Is there a gap in a four-state chain with the moves 02 ↔ 20 and 03 ↔ 11 ↔ 30?

Each site of an infinite chain has the states |0⟩, |1⟩, |2⟩, |3⟩, and H = Σhᵢ, where hᵢ acts on 2 consecutive sites as P₁ + P₂ + 2P₃, with orthogonal projectors on
P₁: |02⟩ + |20⟩
P₂: |03⟩ − 3|11⟩ − |30⟩
P₃: the span of |10⟩, |12⟩
Bound Δ, the infimum of the positive spectrum over all finite defects and domain walls between zero-energy states.

Lower bounds on the levels εₘ are rounded down.

The moves conserve the counts N(2) and N(1) + 2N(3). Up to period 3, the repeating patterns on which no term acts are 0, 2, 3, 13, 23, 132, 133, 223 and 233.

On 3 sites, h₁+h₂ splits the strings on which it acts into connected classes:
002 020 200 (and 1 more with this spectrum): [[1,1,0], [1,2,1], [0,1,1]]/2, eigenvalues 0, 1/2, 3/2
003 011 030 110 300: [[1,−3,−1,0,0], [−3,9,3,0,0], [−1,3,2,−3,−1], [0,0,−3,31,3], [0,0,−1,3,1]]/11, characteristic polynomial x²(121x³ − 484x² + 406x − 42), eigenvalues 0 (×2), 0.120, 1.01, 2.87
010 (and 10 more with this spectrum): 2
021 201: [[1,1], [1,1]]/2, eigenvalues 0, 1
023 203 211 230: [[11,11,0,0], [11,13,−6,−2], [0,−6,18,6], [0,−2,6,2]]/22, characteristic polynomial x²(22x² − 44x + 21), eigenvalues 0 (×2), (22 − √22)/22, (22 + √22)/22
031 103 111 130 301: [[1,0,−3,0,−1], [0,23,−3,−1,0], [−3,−3,18,3,3], [0,−1,3,1,0], [−1,0,3,0,1]]/11, characteristic polynomial x²(121x³ − 484x² + 502x − 58), eigenvalues 0 (×2), 0.132, 1.62, 2.25
032 112 302 320: [[2,−6,−2,0], [−6,62,6,0], [−2,6,13,11], [0,0,11,11]]/22, characteristic polynomial x(22x³ − 88x² + 73x − 6), eigenvalues 0, 0.0922, 1.03, 2.88
033 113 303 311 330: [[1,−3,−1,0,0], [−3,9,3,0,0], [−1,3,2,−3,−1], [0,0,−3,9,3], [0,0,−1,3,1]]/11, eigenvalues 0 (×3), 10/11, 12/11
102 120: [[5,1], [1,5]]/2, eigenvalues 2, 3

Lower bounds. Let εₘ be the least nonzero level of m consecutive terms with open ends. Terms more than 1 apart commute, so their products are ≥ 0, and ‖h‖ ≤ 2. Squaring the block and adding its translates, as Knabe did, then gives Δ ≥ (mεₘ − 2)/(m − 1), which no length below makes positive. A semidefinite program also looks for a γ for which H² − γH splits into positive m-term pieces and positive distant products, so Δ ≥ γ.
m | largest matrix | εₘ ≥ | in the class of | unknowns in the program | γ | seconds
2 | 5 | 0.0922 | 032 | 4 | fails (≈ −0.82) | 0.02
3 | 15 | 0.0325 | 0312 | 45 | fails (≈ −0.13) | 0.06
4 | 29 | 0.0136 | 00332 | 418 | fails (≈ −0.039) | 0.3
5 | 87 | 0.00884 | 003312 | – | not run | 0.2

Upper bounds. H maps a finite defect in such patterns only to other shapes and positions of it, and any positive level among these is at least Δ (z is the Bloch phase per step, tried at ±1). A search of hundreds of defects for low levels gave these examples:
- …000 1 000… cannot move. On it H = 2.
- …333 0 333… and …333 11 333… form a closed class, which travels in steps of 1. On it 11H = [[2−z−z⁻¹,3−3z⁻¹], [3−3z,9]]. At z = 1 there is 1 zero mode, and the next level is 9/11.
- …000 2 000… only hops, in steps of 1. On it 2H = 2 + z + z⁻¹. Its rank is 0 at z = −1 but 1 at z = 1. So a band rises continuously from zero, as about 0.50 times the squared change in wave number.

Hence Δ = 0, and no block of any length could give a positive bound.